Two-dimensional H₂⁺ at a bond length of 1, odd in x and z: a lower bound from the local energy, built term by term

An electron moves in the xz plane around two fixed nuclei on the z axis: A, of charge 1, at z = −0.5, and B, of charge 1, at z = 0.5. Its distances are a from A and b from B. E is the lowest level that is odd in x and z. In atomic units, without the constant Coulomb energy between A and B,
  H = −∇²/2 + V, with V = −1/a − 1/b.
A large variational calculation gives E ≈ −0.328029 (computed), and the continuum for this symmetry starts at 0. The task is to prove a lower bound without a basis set.

Use the elliptic coordinates λ = a + b and μ = a − b, and let p = λ² − μ², so that λ ≥ 1, −1 ≤ μ ≤ 1 and V = −4λ/p. The lowest state is unique and has no nodes beyond those that its symmetry forces, so it is χ times a function of λ and μ that is even in μ, where χ = xz. As ∇²χ = 0, ∇²(χf) = χΔf, where Δf = ∇²f + 2∇χ·∇f/χ. Then
  |∇λ|² = 4(λ² − 1)/p, |∇μ|² = 4(1 − μ²)/p, ∇λ·∇μ = 0, Δλ = 20λ/p − 8/(λp), Δμ = 8/(μp) − 20μ/p.

The local energy of φ = χ exp(−S) is
  W = Hφ/φ = V + ΔS/2 − |∇S|²/2.
For any state ψ of this form, integration by parts gives ⟨ψ|H − W|ψ⟩ = ∫|∇ψ − ψ∇φ/φ|²/2 ≥ 0, so E ≥ inf W (Barta's inequality). Here S must be finite inside the region. It may have cusps, but no kink across a line, which would add a delta function to W. W is concave in the coefficients of S, so optimizing them is a convex problem with one constraint for each configuration, and only a few constraints are active. Adding a multiple of f to S changes W at the rate Δf/2 − ∇S·∇f. It can raise the best bound by at most its coefficient times the sum of these rates, weighted by the active constraints' Lagrange multipliers. Limits are for ε → 0⁺. Where W diverges, the constraint is that its leading coefficient is not negative, and the rates are those of that coefficient. The rates use the printed coefficients. Multipliers and optimized values are only computed. The multipliers add up to 1, apart from those where W diverges, and negligible ones are left out. “Proved” means that W ≥ the bound, with its denominators cleared, was verified rigorously for all configurations by Bernstein subdivision. Proved bounds are rounded down, and the gaps and their percentages come from the bounds and E as printed.

Start with S = αλ, for which
  W = −4α/(λp) − 2α²(λ² − 1)/p + 2(5α − 2)λ/p.
With α = 0.67, E ≥ −0.9 is proved, which leaves a gap of 0.57 to the computed E.
At the optimum, the active constraints are:
  (1) λ = 1/ε + 1, μ = 0 (far away, in the midplane): W → −2α², multiplier 1
  (2) λ = 1 + ε, μ = 1 (at B): εW → 3α − 2, multiplier 0.89

Each new term comes from a scan of simple ones, with constants sized from the variational wave function. Every candidate in turn is added, with all the coefficients roughly optimized, and one is picked by how much of the gap it closes, with a penalty for a long Δf. The other candidates shown are sampled afterwards, favouring those that gain, but leaving out any that beat it or nearly tie. Pairs of the candidates shown are tried too, though some may be skipped. A pair is kept only if it looks clearly better than those tried that include the term picked and have no tiny coefficient. The search also tries dropping a term that it added earlier, or changing any constant in it. These tries are reported only when they are adopted.

Round 1. About 30 candidates are tried for a term βf, including these:
  f = ln(2 + μ²), Δf = (24(1 − 2μ²)/(2 + μ²) + 16(μ⁴ − μ²)/(2 + μ²)²)/p.
  f = ln(2 + λ), Δf = (−8/(λ(2 + λ)) + 20λ/(2 + λ) − 4(λ² − 1)/(2 + λ)²)/p.
  f = ln(2 + λ + μ) + ln(2 + λ − μ), Δf = (−8/(λ(2 + λ + μ)) + 8/(μ(2 + λ + μ)) + 20(λ − μ)/(2 + λ + μ) + 4(μ² − λ²)/(2 + λ + μ)² − 8/(λ(2 + λ − μ)) − 8/(μ(2 + λ − μ)) + 20(λ + μ)/(2 + λ − μ) + 4(μ² − λ²)/(2 + λ − μ)²)/p.
  f = 1/λ, Δf = −12/(λp).
  f = 1/(4 + μ) + 1/(4 − μ), Δf = −64(48 − 95μ² + 2μ⁴)/((λ² − μ²)(μ² − 16)³).
With all the coefficients optimized again:
  f | rates at (1), (2) | weighted sum | best β | bound
  ln(2 + μ²) | 0, −2 | −1.8 | −0.076 | −0.76
  ln(2 + λ) | 0, 1 | 0.89 | 1.0 | −0.36
  ln(2 + λ + μ) + ln(2 + λ − μ) | 0, 3 | 2.7 | 0.70 | −0.37
  1/λ | 0, −3 | −2.7 | −0.51 | −0.34
  1/(4 + μ) + 1/(4 − μ) | 0, −0.21 | −0.19 | −0.91 | −0.74
Keep 1/λ, so that S = αλ + β/λ.
With β = −0.5 and α = 0.4117, E ≥ −0.339 is proved, which leaves a gap of 0.011.
At the optimum, the active constraints are:
  (1) λ = 3.6, μ = 1 (on the axis, 1.3 from B): multiplier 0.6
  (2) λ = 1/ε + 1, μ = 0 (far away, in the midplane): W → −2α², multiplier 0.4
Constraint (1) lies on μ = 1, where
  W = 4β/λ³ + 4β/(λ³(λ² − 1)) − 2(2α + 5β)/(λ(λ² − 1)) + 2(5α − 2)λ/(λ² − 1) − 2(α − β/λ²)².

Round 2. About 30 candidates are tried for a term γf, including these:
  f = 1/(4 + μ) + 1/(4 − μ).
  f = ln(3 − μ²), Δf = (24(2μ² − 1)/(3 − μ²) + 16(μ⁴ − μ²)/(3 − μ²)²)/p.
  f = λμ², Δf = 4(6λ − 2μ²/λ − 7λμ²)/p.
  f = 1/(2 + μ) + 1/(2 − μ), Δf = −32(12 − 23μ² + 2μ⁴)/((λ² − μ²)(μ² − 4)³).
  f = μ²/(10 + λ), Δf = (24(1 − 2μ²)/(10 + λ) + 8μ²/(λ(10 + λ)²) − 20λμ²/(10 + λ)² + 8μ²(λ² − 1)/(10 + λ)³)/p.
With all the coefficients optimized again:
  f | rates at (1), (2) | weighted sum | best γ | bound
  1/(4 + μ) + 1/(4 − μ) | −0.036, 0 | −0.022 | −0.42 | −0.3311
  ln(3 − μ²) | 0.50, 0 | 0.3 | 0.034 | −0.3315
  λμ² | −2.5, 0 | −1.5 | −0.0039 | −0.3335
  1/(2 + μ) + 1/(2 − μ) | −0.45, 0 | −0.27 | −0.040 | −0.3317
  μ²/(10 + λ) | −0.078, 0 | −0.047 | −0.18 | −0.3308
Keep μ²/(10 + λ), so that S = αλ + β/λ + γμ²/(10 + λ).
With γ = −0.183, β = −0.38 and α = 0.4067, E ≥ −0.3309 is proved, which leaves a gap of 0.0029.
At the optimum, the active constraints are:
  (1) λ = 1/ε + 1, μ = 1 (far away, on the axis, on the side of B): W → −2α², multiplier 0.38
  (2) λ = 4.1, μ = 1 (on the axis, 1.6 from B): multiplier 0.36
  (3) λ = 3.4, μ = 0 (in the midplane): multiplier 0.26
Constraint (1) lies on λ = 1/ε + 1, where
  W → −2α².

Round 3. About 30 candidates are tried for a term δf, including these:
  f = ln(λ), Δf = 4(4 − 1/λ²)/p.
  f = μ²/λ, Δf = 12(2/λ − 5μ²/λ)/p.
  f = ln(λ² + μ²), Δf = 16(1 + 2λ² + 2μ²)/(λ² + μ²)².
  f = ln(10 + λ + μ) + ln(10 + λ − μ), Δf = (−8/(λ(10 + λ + μ)) + 8/(μ(10 + λ + μ)) + 20(λ − μ)/(10 + λ + μ) + 4(μ² − λ²)/(10 + λ + μ)² − 8/(λ(10 + λ − μ)) − 8/(μ(10 + λ − μ)) + 20(λ + μ)/(10 + λ − μ) + 4(μ² − λ²)/(10 + λ − μ)²)/p.
  f = ln(2 + λ).
  f = ln(10 + λ), Δf = (−8/(λ(10 + λ)) + 20λ/(10 + λ) − 4(λ² − 1)/(10 + λ)²)/p.
With all the coefficients optimized again:
  f | rates at (1), (2), (3) | weighted sum | best δ | bound
  ln(λ) | 0, 0.079, 0.20 | 0.080 | 0.026 | −0.32913
  μ²/λ | 0, −0.18, 0.31 | 0.016 | 0.024 | −0.33062
  ln(λ² + μ²) | 0, 0.13, 0.50 | 0.18 | 0.015 | −0.32879
  ln(10 + λ + μ) + ln(10 + λ − μ) | 0, 0.099, 0.16 | 0.077 | 0.037 | −0.32921
  ln(2 + λ) | 0, 0.079, 0.17 | 0.073 | 0.029 | −0.32914
  ln(10 + λ) | 0, 0.047, 0.082 | 0.038 | 0.075 | −0.32920
Keep ln(λ² + μ²), so that S = αλ + β/λ + γμ²/(10 + λ) + δ ln(λ² + μ²).
With δ = 0.015, γ = −0.195, β = −0.242 and α = 0.4049, E ≥ −0.32881 is proved, which leaves a gap of 0.00078.
At the optimum, the active constraints are:
  (1) λ = 7.3, μ = 1 (on the axis, 3.2 from B): multiplier 0.875
  (2) λ = 2.9, μ = 0 (in the midplane): multiplier 0.12
  (3) λ = 1.7, μ = 1 (on the axis, 0.35 from B): multiplier 0.005
Constraint (2) lies on μ = 0, where
  W = 4β(λ² − 1)/λ⁵ + 4β/λ⁵ − 4δ(λ² − 1)/λ⁴ + 4δ/λ⁴ − 2(2α + 5β)/λ³ + 20δ/λ² + 2(5α − 2)/λ + 12γ/(λ²(10 + λ)) − 2(β/λ² − 2δ/λ − α)²(λ² − 1)/λ².

Round 4. Try other constants in the term μ²/(10 + λ), written as μ²/(k + λ):
  k = 2: −0.32999
  k = 5: −0.32927
  k = 30: −0.32842
  k = 50: −0.32839
Keep k = 50, so that S = αλ + β/λ + γμ²/(50 + λ) + δ ln(λ² + μ²).
With δ = 0.0154, γ = −0.775, β = −0.258 and α = 0.40501, E ≥ −0.3284 is proved, which leaves a gap of 0.00037.
At the optimum, the active constraints are:
  (1) λ = 9.8, μ = 1 (on the axis, 4.4 from B): multiplier 0.57
  (2) λ = 4.6, μ = 0 (in the midplane): multiplier 0.37
  (3) λ = 2.4, μ = 1 (on the axis, 0.70 from B): multiplier 0.06

Round 5. About 30 candidates are tried for a term ηf, including these:
  f = μ²/(2 + λ), Δf = (24(1 − 2μ²)/(2 + λ) + 8μ²/(λ(2 + λ)²) − 20λμ²/(2 + λ)² + 8μ²(λ² − 1)/(2 + λ)³)/p.
  f = ln(λ).
  f = ln(2 + λ).
  f = 1/(1.3 + μ) + 1/(1.3 − μ), Δf = −208000(507 − 914μ² + 200μ⁴)/((100μ² − 169)³(λ² − μ²)).
  f = μ⁴/λ², Δf = 8(10μ²/λ² − μ⁴/λ⁴ − 18μ⁴/λ²)/p.
With all the coefficients optimized again:
  f | rates at (1), (2), (3) | weighted sum | best η | bound
  μ²/(2 + λ) | −0.0038, 0.086, −0.67 | −0.011 | −0.0062 | −0.32836
  ln(λ) | −0.084, 0.022, 0.84 | 0.011 | 0.026 | −0.32827
  ln(2 + λ) | −0.067, 0.035, 0.54 | 0.0072 | 0.029 | −0.32830
  1/(1.3 + μ) + 1/(1.3 − μ) | −0.69, 0.52, −14 | −1.0 | −0.00033 | −0.32829
  μ⁴/λ² | −0.000017, 0, −0.93 | −0.056 | −0.0050 | −0.32826
Keep μ⁴/λ², so that S = αλ + β/λ + γμ²/(50 + λ) + δ ln(λ² + μ²) + ημ⁴/λ².
With η = −0.005, δ = 0.018, γ = −0.78, β = −0.236 and α = 0.40447, E ≥ −0.32827 is proved, which leaves a gap of 0.00024.

In all, S = 0.40447λ − 0.236/λ − 0.78μ²/(50 + λ) + 0.018 ln(λ² + μ²) − 0.005μ⁴/λ²
gives E ≥ −0.32827. The gap is 0.042% of the first one, and 0.073% of the binding energy. Optimized, all the terms give −0.32826, and leaving out one that was added earlier would give:
  without 1/λ: −0.350
  without μ²/(50 + λ): −0.3324
  without ln(λ² + μ²): −0.3309